Casimir bounds for spins 1/2 on an offset stack of two triangles

All 6 sites have spin s = 1/2. H = Σ J Sᵢ·Sⱼ over 9 bonds:
J = 1 on 1–2, 1–3, 2–3, 2–4, 3–4, 3–5, 4–5, 4–6, 5–6
Bound E₀, the lowest of its 64 energies, by splitting H into solvable pieces.

Bounds are rounded outwards (lower ones down, upper ones up). Gaps, the slack and its shares come from the printed numbers.

If H is a sum of pieces, E₀ is at least the sum of their lowest eigenvalues. S(A) sums the spins on the sites A, so S(A)² = Σ s(s+1) + 2Σ Sᵢ·Sⱼ. Two such spins of sizes a and b, coupled to c (written a ⊗ b → c), have S(A)·S(B) = [c(c+1) − a(a+1) − b(b+1)]/2. Images are under (1 6)(2 5)(3 4).

Minimizing each bond, E₀ ≥ −9×(1/2)×(1/2 + 1) = −6.75. That would need S₃·S(1,2,4,5) = −4×0.75 = −3, below its minimum −1.5.

A star is a site with some of its neighbours. A linear program shares the couplings among stars:
  0.5 S₃·S(1,2,4,5) ≥ −0.5×(1/2)×(2 + 1) = −0.75; likewise S₄·S(2,3,5,6)
  0.5 S₂·S(1,3,4) ≥ −0.5×(1/2)×(3/2 + 1) = −0.625; likewise S₅·S(3,4,6)
  0.5 S₁·S(2,3) ≥ −0.5×(1/2)×(1 + 1) = −0.5; likewise S₆·S(4,5)
Pairs in several pieces get their full J: 2×0.5 = 1 on 1–2, 1–3, 2–3, 2–4, 3–4 (and pairs equivalent by symmetry). So E₀ ≥ −2×0.75 − 2×0.625 − 2×0.5 = −3.75. No weights do better: ⟨Sᵢ·Sⱼ⟩ = −0.75 on 1–2, 3–4, 5–6; −0.25 on 1–3, 2–3, 2–4, 3–5, 4–5, 4–6 obeys all such inequalities at this energy. But it makes S(1,2,3)² = 2.25 + 2×(−0.75 − 2×0.25) = −0.25, below its minimum 0.75.

Adding triangles:
  (1/6) S₃·S(1,4,5) ≥ −(1/6)×(1/2)×(3/2 + 1) = −5/24; likewise S₄·S(2,3,6)
  (1/3) S(1,2,3)² ≥ (1/3)×(1/2)×(3/2) = 1/4; likewise S(4,5,6)²
  (1/3) S₂·S(1,4) ≥ −(1/3)×(1/2)×(1 + 1) = −1/3; likewise S₅·S(3,6)
  (1/6) S(2,3,4)² ≥ (1/6)×(1/2)×(3/2) = 1/8; likewise S(3,4,5)²
  (1/6) S₃·S(1,5) ≥ −(1/6)×(1/2)×(1 + 1) = −1/6; likewise S₄·S(2,6)
Pairs in several pieces get their full J: 2/3 + 1/3 = 1 on 1–2, 2–3; 2/3 + 2×1/6 = 1 on 1–3; 2×1/3 + 2×1/6 = 1 on 2–4, 3–4 (and pairs equivalent by symmetry). Subtract the squares' s(s+1) terms, 3×(3/4) = 9/4. So E₀ ≥ −2×5/24 + 2×1/4 − 2×1/3 + 2×1/8 − 2×1/6 − 9/4 = −35/12. Bicliques such as S(1,4)·S(2,3) gain nothing.

S(A)², S(B)² and S(A)·S(B) commute, so mixed pieces are solvable too, bonded or not:
  0.5 S₃·S(1,2,4,5) + 0.1 S(1,2,4,5)² is least at 1/2 ⊗ 1 → 1/2: 0.5×(−1) + 0.1×2 = −0.3 [2 images]
  −0.2 S₂·S(3,5,6) + 0.05 S(3,5,6)² is least at 1/2 ⊗ 1/2 → 1: −0.2×0.25 + 0.05×0.75 = −0.0125 [2 images]
  0.25 S(1,2,3)² ≥ 0.25×(1/2)×(3/2) = 0.1875; likewise S(4,5,6)²
  0.2 S₂·S(1,4) − 0.15 S(1,4)² is least at 1/2 ⊗ 1 → 1/2: 0.2×(−1) − 0.15×2 = −0.5 [2 images]
Pairs in several pieces get their full J: 0.5 + 2×0.2 + 0.1 = 1 on 1–2, 2–4; 2×0.5 = 1 on 1–3, 3–4; 0.2 + 0.1 − 0.3 = 0 on 1–4; 0.2 − 0.2 = 0 on 1–5; 2×0.5 + 0.2 − 0.2 = 1 on 2–3; 2×0.2 − 2×0.2 = 0 on 2–5 (and pairs equivalent by symmetry). Subtract the squares' s(s+1) terms, 2×0.75 = 1.5. So E₀ ≥ −2×0.3 − 2×0.0125 + 2×0.1875 − 2×0.5 − 1.5 = −2.75.

Any state's mean energy bounds E₀ from above. A collinear state with 2, 3, 6 down frustrates 2–3, 4–5 and gives −7×0.25 + 2×0.25 = −1.25. In a coupled state Sᵢ acts as gᵢS(A) (projection theorem), with g = 1 at first. Joining A to B adds the energy K times the product S(A)·S(B), where K = Σ J gᵢgⱼ over the bonds between them:
  Align S(1,4) to 1: g = 1/2.
  Align S(3,6) to 1: g = 1/2.
  S(1,4) with S₂, 1 ⊗ 1/2 → 1/2: product (0.75 − 2 − 0.75)/2 = −1, K = 2×1×(1/2) = 1, energy −1; g scales by (2 − 1)/0.75 = 4/3 and −1/3.
  S(1,2,4) with S₅, 1/2 ⊗ 1/2 → 1: product (2 − 0.75 − 0.75)/2 = 0.25, K = 1×(2/3) = 2/3, energy 1/6; g scales by 1/2 and 1/2.
  S(1,2,4,5) with S(3,6), 1 ⊗ 1 → 0: product (0 − 2 − 2)/2 = −2, K = 3×1×(1/3)×(1/2) + 1×(−1/6)×(1/2) + 2×1×(1/2)×(1/2) = 11/12, energy −11/6.
So E₀ ≤ −1 + 1/6 − 11/6 = −8/3, with S = 0.

method | certified E₀ | relative gap to −2.70871
9 bonds | ≥ −6.7500 | 149%
+ 32 stars | ≥ −3.7500 | 38%
+ 4 triangles | ≥ −2.9167 | 7.7%
+ 3 bicliques | ≥ −2.9167 | 7.7%
8 pieces as above | ≥ −2.7500 | 1.5%
SDP, ⟨O†O⟩ ≥ 0 for O linear in the spins (9 moments, <0.1 s) | ≥ −3.8372 | 42%
SDP, O quadratic (36 moments, <0.1 s) | ≥ −2.70872 | <0.001%
collinear | ≤ −1.2500 | 54%
coupled | ≤ −2.6666 | 1.6%
diagonalization (blocks ≤ 9, <0.1 s) | −2.70872 to −2.70871 | 0

Uncertified ⟨Sᵢ·Sⱼ⟩, averaged over images, in the ground state (coupled state in brackets): −0.554 (−0.500) on 1–2, −0.346 (−0.333) on 1–3, 0.170 (0.167) on 2–3, −0.435 (−0.500) on 2–4, −0.380 (−0.333) on 3–4. The last split's slack, −2.70871 + 2.75 = 0.04129, divides among its pieces by how far their means in that state (from unrounded correlations) exceed their minima:
piece | mean | minimum | share with images
0.25 S(1,2,3)² | 0.19756 | 0.1875 | 49%
0.2 S₂·S(1,4) − 0.15 S(1,4)² | −0.4948 | −0.5 | 25%
0.5 S₃·S(1,2,4,5) + 0.1 S(1,2,4,5)² | −0.2972 | −0.3 | 14%
−0.2 S₂·S(3,5,6) + 0.05 S(3,5,6)² | −0.0099 | −0.0125 | 13%
Rounding makes the shares total 101%.

Diagonalization finds S = 0 for the ground state. It puts other total spins, led by 1, above −2.0052, so at least 0.70351 higher.